Consistent marginals for the spin-1 Heisenberg J₁–J₂ chain with three-site exchange

Each site n ∈ ℤ has a spin Sₙ of length 1 (ħ = 1), and

H = Σₙ [Sₙ·Sₙ₊₁ − 0.5 Sₙ·Sₙ₊₂ + 0.25 {Sₙ·Sₙ₊₁, Sₙ₊₁·Sₙ₊₂}],

where braces are an anticommutator. Bound the ground-state energy per site, e, by requiring a cluster's density matrix to look translation invariant.

Gaps and percentages come from the printed, rounded numbers.

On S₁…S₄, sharing each term equally among its copies gives

K = (1/3) (S₁·S₂ + S₂·S₃ + S₃·S₄) − (1/4) (S₁·S₃ + S₂·S₄) + (1/8) ({S₁·S₂, S₂·S₃} + {S₂·S₃, S₃·S₄}),

whose translates add up to H. The lowest sectors of K begin at −(5 + 2√31)/12 ≈ −1.345 for total spin 0 (3 multiplets), −1.233 for 1 (6) and −1.088 for 2 (6). So e ≥ −1.345 (bounds are verified and rounded outwards). Averaged over translations, the true state has the same reduced density matrix (marginal) on S₁S₂S₃ and S₂S₃S₄, and minimizing ⟨K⟩ under that condition raises the bound to −1.176. To see what matters, each row below requires one more operator to have the same mean on all its copies in the cluster. Each was picked for its gain and simplicity, from up to 13 tried at that step.

operator | copies' means in the previous optimal density matrix | e ≥ | part of the full gain so far
Sₙ·Sₙ₊₁ | −1.98, −0.28, −1.98 | −1.176 | 100%

The multipliers of these conditions add terms that cancel between translates. Rounded, they give the certificate

K′ = 0.25 S₁·S₂ + 0.5 S₂·S₃ + 0.25 S₃·S₄ − 0.25 S₁·S₃ − 0.25 S₂·S₄ + 0.125 {S₁·S₂, S₂·S₃} + 0.125 {S₂·S₃, S₃·S₄}.

For total spin 0, with S₁ + S₂ of length 0, 1 or 2, the matrix is [[−1, √3/6, 0], [√3/6, −1/4, √15/6], [0, √15/6, −1/4]]. The lowest sectors of K′ begin at −(3 + √41)/8 ≈ −1.1754 for total spin 0, −1.166 for 1 and −1.121 for 2. So e ≥ −1.176.

On S₁…S₅, equal shares give −1.2169, and equal marginals on S₁…S₄ and S₂…S₅ give −1.1558.

operator | copies' means in the previous optimal density matrix | e ≥ | part of the full gain so far
Sₙ·Sₙ₊₁ | −1.72, −0.97, −0.97, −1.72 | −1.1605 | 92%
Sₙ·Sₙ₊₂ | 0.871, 0.847, 0.871 | −1.1563 | 99%

Rounded, the multipliers of these conditions give

K″ = 0.19 S₁·S₂ + 0.31 S₂·S₃ + 0.31 S₃·S₄ + 0.19 S₄·S₅ − 0.045 S₁·S₃ − 0.41 S₂·S₄ − 0.045 S₃·S₅ + 0.085 {S₁·S₂, S₂·S₃} + 0.08 {S₂·S₃, S₃·S₄} + 0.085 {S₃·S₄, S₄·S₅}.

The lowest sectors of K″ begin at −1.146 for total spin 0, −1.15873 for 1 and −1.110 for 2. So e ≥ −1.1588. The last row's −1.1563 uses the multipliers before rounding, and the full −1.1558 uses all the conditions, in separate certificates.

Matrix-product states of bond dimension χ give e ≤ −1.089 (χ = 2), −1.110 (χ = 4), −1.124 (χ = 8) and −1.127 (χ = 16 to 32). The best product state found has −1.000, so the correlation energy is about 0.127. The table's three lower bounds impose no condition, equal means for the terms of H, and equal marginals. The gap from the third to −1.127 is given relative to the correlation energy.

cluster | states | no condition | terms of H | marginals | gap | time
S₁S₂S₃ | 27 | −1.25 | −1.25 | −1.25 | 97% | 0.05 s
S₁…S₄ | 81 | −1.345 | −1.176 | −1.176 | 39% | 0.1 s
S₁…S₅ | 243 | −1.2169 | −1.1563 | −1.1558 | 23% | 0.1 s
S₁…S₆ | 729 | −1.241 | −1.156 | −1.1558 | 23% | 0.3 s
S₁…S₇ | 2187 | −1.198 | −1.146 | −1.143 | 13% | 4 s

Hence −1.143 ≤ e ≤ −1.127. The lower bound comes from the marginals on S₁…S₇, by a separate certificate that is not printed. On S₁…S₇, operators outside H close 16% of the gap left at −1.146.

uncertified mean | optimum on 4 spins | on 7 | trial state
Sₙ·Sₙ₊₁ | −1.414 | −1.295 | −1.257
Sₙ·Sₙ₊₂ | 0.827 | 0.865 | 0.854
{Sₙ·Sₙ₊₁, Sₙ₊₁·Sₙ₊₂} | 2.608 | 2.342 | 2.227

The optimum has entropy under 0.01 bits on S₁…S₄ but 1.58 on S₁S₂S₃, a drop that no translation-invariant state can have. On S₁…S₇ the drop is 0.62 bits.

With coefficient g on O = {Sₙ·Sₙ₊₁, Sₙ₊₁·Sₙ₊₂}, equal marginals within S₁…S₆ and freshly optimized trial states with χ ≤ 16 give:

g | e ≥ | e ≤ | product state | gap | ⟨O⟩ at the optimum | in the trial state
0.125 | −1.499 | −1.443 | −1.250 | 29% | 3.010 | 2.782
0.25 | −1.1558 | −1.127 | −1.000 | 23% | 2.396 | 2.226
0.375 | −1.039 | −1.024 | −0.750 | 5.5% | −1.257 | −1.017
0.5 | −1.253 | −1.223 | −0.500 | 4.1% | −2.058 | −1.934
0.75 | −1.824 | −1.762 | −1.000 | 8.1% | −2.392 | −2.287